Anticommuting sets for a compass model on an infinite chain of corner-sharing tetrahedra

Each site has a spin ½ with Pauli matrices X, Y, Z, and a string is a product of these. H is the sum of h over all shifts of the site numbers by multiples of 3. Enclose the ground-state energy per cell, e₀, for
  (a) h = X₁X₂ + Z₁Z₃ − 2Z₁Z₄ − 3Z₂Z₃ + Y₂Y₄ + X₃X₄
  (b) h = −X₁X₂ − X₁X₃ − 2Z₁Z₄ − Z₂Z₃ − 2Y₂Y₄ − 2Y₃Y₄
  (c) h = Z₁Z₂ + X₁X₃ + 4Z₁Z₄ + Z₂Z₃ + X₂X₄ + Y₃Y₄

Bounds are rounded outwards (lower ones down, upper ones up). Percentages come from the rounded numbers as printed.

(a) Giving each term its own lowest eigenvalue, e₀ ≥ −9. After averaging the state over shifts, a string and its shifts have the same mean. These terms anticommute:
  X₁X₂ with Z₁Z₃, Z₁Z₄, Z₂Z₃, Y₂Y₄
  Z₁Z₃ with X₃X₄
  Z₁Z₄ with Y₂Y₄, X₃X₄, X₄X₅
  Z₂Z₃ with Y₂Y₄, X₃X₄
  Y₂Y₄ with X₃X₄, X₄X₅, Z₄Z₆, Z₄Z₇
  X₃X₄ with Z₄Z₆, Z₄Z₇
A sum Σ aP of mutually anticommuting strings squares to Σ a², so it is at least −√(Σ a²). Splitting the terms into such groups,
  X₁X₂ − 3Z₂Z₃ + Y₂Y₄ ≥ −√(1 + 9 + 1) = −√11
  X₃X₄ − 2Z₁Z₄ ≥ −√(1 + 4) = −√5
  Z₁Z₃ ≥ −1
and e₀ ≥ −1 − √5 − √11 ≥ −6.5527.

Putting a = ⟨P⟩ gives Σ⟨P⟩² ≤ 1 on any such set. These inequalities can be added with weights, even where the sets overlap. The weighted sets
  1 × {X₁X₂, Z₂Z₃, Y₂Y₄}
  2 × {X₁X₂, Z₁Z₄, Y₂Y₄}
  2 × {Z₂Z₃, Y₂Y₄, X₃X₄}
  1 × {Y₂Y₄, X₃X₄, Z₄Z₆}
add up to 3⟨X₁X₂⟩² + ⟨Z₁Z₃⟩² + 2⟨Z₁Z₄⟩² + 3⟨Z₂Z₃⟩² + 6⟨Y₂Y₄⟩² + 3⟨X₃X₄⟩² ≤ 6. By Cauchy–Schwarz, with each squared coupling divided by its coefficient in that sum,
  ⟨h⟩² ≤ 6·(1/3 + 1 + 4/2 + 9/3 + 1/6 + 1/3) = 41,
so e₀ ≥ −√41 ≥ −6.4032.

For an upper bound, take the state (unnormalized, with Z = 1 on ↑), repeated every three sites:
  |↑↑↓⟩ on sites 2, 3 and 4, with ⟨X₂⟩ = ⟨X₄⟩ = ⟨Y₂Y₄⟩ = ⟨X₃X₄⟩ = 0, ⟨Z₃⟩ = ⟨Z₂Z₃⟩ = 1, ⟨Z₄⟩ = −1
A term's mean is the product of its parts' means in the blocks. This gives ⟨h⟩ = −1 − 2·(−1)·(−1) − 3 = −6.

Hence −6.4032 ≤ e₀ ≤ −6, a gap of 6.7% of the trial energy's depth below the spectrum's mean (at 0). A ring of 12 sites gives −6.181 (uncertified).

(b) Term by term, e₀ ≥ −9. These terms anticommute:
  X₁X₂ with Z₁Z₄, Z₂Z₃, Y₂Y₄
  X₁X₃ with Z₁Z₄, Z₂Z₃, Y₃Y₄
  Z₁Z₄ with Y₂Y₄, Y₃Y₄, X₄X₅, X₄X₆
  Z₂Z₃ with Y₂Y₄, Y₃Y₄
  Y₂Y₄ with X₄X₅, X₄X₆, Z₄Z₇
  Y₃Y₄ with X₄X₅, X₄X₆, Z₄Z₇
Grouping the terms,
  −X₁X₂ − Z₂Z₃ − 2Y₂Y₄ ≥ −√(1 + 1 + 4) = −√6
  −X₁X₃ − 2Z₁Z₄ − 2Y₃Y₄ ≥ −√(1 + 4 + 4) = −3
and e₀ ≥ −3 − √6 ≥ −5.4495.

The weighted sets
  3 × {X₁X₂, Z₁Z₄, Y₂Y₄}
  2 × {X₁X₃, Z₂Z₃, Y₃Y₄}
  1 × {X₁X₃, Z₁Z₄, Y₃Y₄}
add up to 3⟨X₁X₂⟩² + 3⟨X₁X₃⟩² + 4⟨Z₁Z₄⟩² + 2⟨Z₂Z₃⟩² + 3⟨Y₂Y₄⟩² + 3⟨Y₃Y₄⟩² ≤ 6. By Cauchy–Schwarz,
  ⟨h⟩² ≤ 6·(1/3 + 1/3 + 4/4 + 1/2 + 4/3 + 4/3) = 29,
so e₀ ≥ −√29 ≥ −5.3852.

For an upper bound, take the state, repeated every three sites:
  5|↑↑↓⟩ + 2|↑↓↑⟩ + 2|↓↑↑⟩ − 5|↓↓↓⟩ on sites 2, 3 and 4, with ⟨X₂⟩ = ⟨X₃⟩ = ⟨X₄⟩ = 0, ⟨Z₄⟩ = −21/29, ⟨Y₂Y₄⟩ = ⟨Y₃Y₄⟩ = 20/29, ⟨Z₂Z₃⟩ = 21/29
This gives ⟨h⟩ = −2·(−21/29)·(−21/29) − 21/29 − 2·(20/29) − 2·(20/29) = −3811/841 ≤ −4.5315.

Hence −5.3852 ≤ e₀ ≤ −4.5315, a gap of 19% of the trial energy's depth below the spectrum's mean (at 0). A ring of 12 sites gives −4.702.

(c) Term by term, e₀ ≥ −9. These terms anticommute:
  Z₁Z₂ with X₁X₃, X₂X₄
  X₁X₃ with Z₁Z₄, Z₂Z₃, Y₃Y₄
  Z₁Z₄ with X₂X₄, Y₃Y₄, X₄X₆
  Z₂Z₃ with X₂X₄, Y₃Y₄
  X₂X₄ with Y₃Y₄, Z₄Z₅, Z₄Z₇
  Y₃Y₄ with Z₄Z₅, X₄X₆, Z₄Z₇
Grouping the terms,
  X₁X₃ + Z₂Z₃ ≥ −√(1 + 1) = −√2
  X₂X₄ + 4Z₁Z₄ + Y₃Y₄ ≥ −√(1 + 16 + 1) = −3√2
  Z₁Z₂ ≥ −1
and e₀ ≥ −1 − 4√2 ≥ −6.6569.

The weighted sets
  3 × {X₁X₃, Z₁Z₄, Y₃Y₄}
  1 × {Z₂Z₃, X₂X₄, Y₃Y₄}
  1 × {Z₁Z₄, X₂X₄, Y₃Y₄}
  1 × {X₂X₄, Y₃Y₄, Z₄Z₅}
add up to ⟨Z₁Z₂⟩² + 3⟨X₁X₃⟩² + 4⟨Z₁Z₄⟩² + ⟨Z₂Z₃⟩² + 3⟨X₂X₄⟩² + 6⟨Y₃Y₄⟩² ≤ 6. By Cauchy–Schwarz,
  ⟨h⟩² ≤ 6·(1 + 1/3 + 16/4 + 1 + 1/3 + 1/6) = 41,
so e₀ ≥ −√41 ≥ −6.4032.

For an upper bound, take the uniform mixture with Z₁Z₂ = Z₂Z₃ = Z₁Z₄ = −1, repeated every three sites. Only products of the fixed strings have nonzero means, so ⟨X₁X₃⟩ = ⟨X₂X₄⟩ = ⟨Y₃Y₄⟩ = 0. This gives ⟨h⟩ = −1 + 4·(−1) − 1 = −6.

Hence −6.4032 ≤ e₀ ≤ −6, a gap of 6.7% of the trial energy's depth below the spectrum's mean (at 0). A ring of 12 sites gives −6.147.